8 + 8 unequal charges on the sphere S² with the Yukawa repulsion exp(−2r)/r

16 classical particles lie on the unit sphere in ℝ³: 8 of kind A with charge q = 1 and 8 of kind B with charge q = 10. A pair at chord distance r has the energy qq′ times exp(−2r)/r. Enclose the lowest total energy E₀.

Bounds are rounded outwards (lower ones down, upper ones up). Unless stated otherwise, gaps come from the printed bounds.

Write exp(−2r)/r as f(t), with t = x·y = 1 − r²/2. The zonal polynomials of S² are P₁ = t, P₂ = (3t² − 1)/2, P₃ = (5t³ − 3t)/2, P₄ = (35t⁴ − 30t² + 3)/8, … By the addition theorem, Σ_ij z_i z_j P_k(t_ij) ≥ 0 for any weights z.

First take z = q. Then any h = Σ c_k P_k ≤ f with c₁, c₂, … ≥ 0 gives E₀ ≥ [7744c₀ − 808h(1)]/2, as Σq = 88 and Σq² = 808. That is the Delsarte–Yudin problem for M = 968/101 ≈ 9.584 equal particles. If their low multipoles vanished, a particle's partners would have Σ t^j = M⟨t^j⟩ − 1, with the uniform average ⟨t^j⟩, that is −1, 2.1947, −1, 0.9168, −1, … The best h of degree m touches f at the nodes t of their Gauss or Radau rule, with weights w, and proves 404 Σ w f. The table uses the unrounded t and w.
m | t (w) | f(t) | lower bound
1 | −0.116 (8.58) | 0.03370 | 116.8
2 | −1 (2.03), 0.158 (6.55) | 0.009158, 0.05744 | 159.5
3 | −0.675 (3.75), 0.317 (4.83) | 0.01405, 0.08261 | 182.6
4 | −1 (0.39), −0.602 (3.56), 0.332 (4.63) | 0.009158, 0.01558, 0.08579 | 184.2

A single h touches f at the same t for all pairs, whatever their charges. Instead give pairs of the kinds a and b their own h_ab = c_ab + Σ G_k[a, b] P_k ≤ f. If the matrices G_k are positive semidefinite, each multipole term T_k = ½ Σ_ij q_i q_j G_k[a_i, a_j] P_k(t_ij) is nonnegative, and E is a constant plus Σ_pairs qq′(f − h_ab) + Σ T_k. A certificate of degree 4, checked in interval arithmetic, is
h_AA = 0.09726 + 0.291 P₁ + 0.297 P₂ + 0.2778 P₃ + 0.1835 P₄
h_AB = 0.10695 + 0.2037 P₁ + 0.1695 P₂ + 0.0989 P₃ + 0.0353 P₄
h_BB = 0.086 + 0.1426 P₁ + 0.0968 P₂ + 0.0386 P₃ + 0.0068 P₄
The G_k pass an exact positivity test, with determinants 2.9×10⁻⁶, 1.9×10⁻⁵, 0.00094, 1.7×10⁻⁶. The constant is qq′c_ab for each pair, less ½q² Σ_k G_k[a, a] for each particle:
E₀ ≥ 28 × 0.09726 + 640 × 0.10695 + 2800 × 0.086 − 4 × 1.0493 − 400 × 0.2848 = 193.85408.

Semidefinite programs give the best certificates. The middle columns are the dual optimum's nearest shell with at least 0.05 partners, as t (partners), and are uncertified.
degree | A around A | A around B | B around B | lower bound | seconds
1 | 0.079 (7) | −0.026 (8) | −0.139 (7) | 117.5 | 0.07
2 | 0.438 (6.6) | 0.292 (5.83) | 0.12 (5.41) | 161.6 | 0.1
4 | 0.795 (4.98) | 0.559 (3.06) | 0.27 (4.13) | 193.95 | 0.1
5 | 0.85 (2.64) | 0.584 (3.26) | 0.26 (4.13) | 195.58 | 0.1
6 | 0.85 (2.51) | 0.597 (3.14) | 0.262 (4.1) | 196.20 | 0.2
10 | 0.874 (0.28) | 0.64 (3.3) | 0.262 (3.76) | 197.984 | 0.4
18 | 0.868 (0.28) | 0.639 (3.32) | 0.267 (3.66) | 198.015 | 0.9

The best of 800 numerical descents (point group D2d) has its nearest pairs in these ranges (up to four in a row).
pairs | t (partners) | energy of all such pairs
A around A | 0.86 (1), 0.29 (1), −0.05 (2), −0.19 (1) | 3.5344
A around B | 0.64 (3), 0.17 (1), −0.27 (1), −0.47 to −0.53 (2) | 62.1062
B around B | 0.3 to 0.26 (3.5), −0.13 (1), −0.65 (1), −0.75 (0.5) | 132.7497
So 198.015 ≤ E₀ ≤ 198.391. Relative to the upper bound, the gap is 7.2% with a single h of degree 4, and with matrices 41% at degree 1, 19% at 2, 2.2% at 4, 1.4% at 5, 1.1% at 6, 0.21% at 10 and 0.19% at 18.

From unrounded values, the last gap comes from T₂ (22%), T₈ (18%), f − h on BB pairs (11%), T₇ (9%) and other terms, each no larger (40% in all). In the degree-18 certificate, the top eigenvectors of G₁, G₂, …, times the charges, weight a B 6.21, 4.88, 3.33, 1.72, 0.3, −0.82, −1.46, −1.57 times as much as an A, against the charge ratio 10.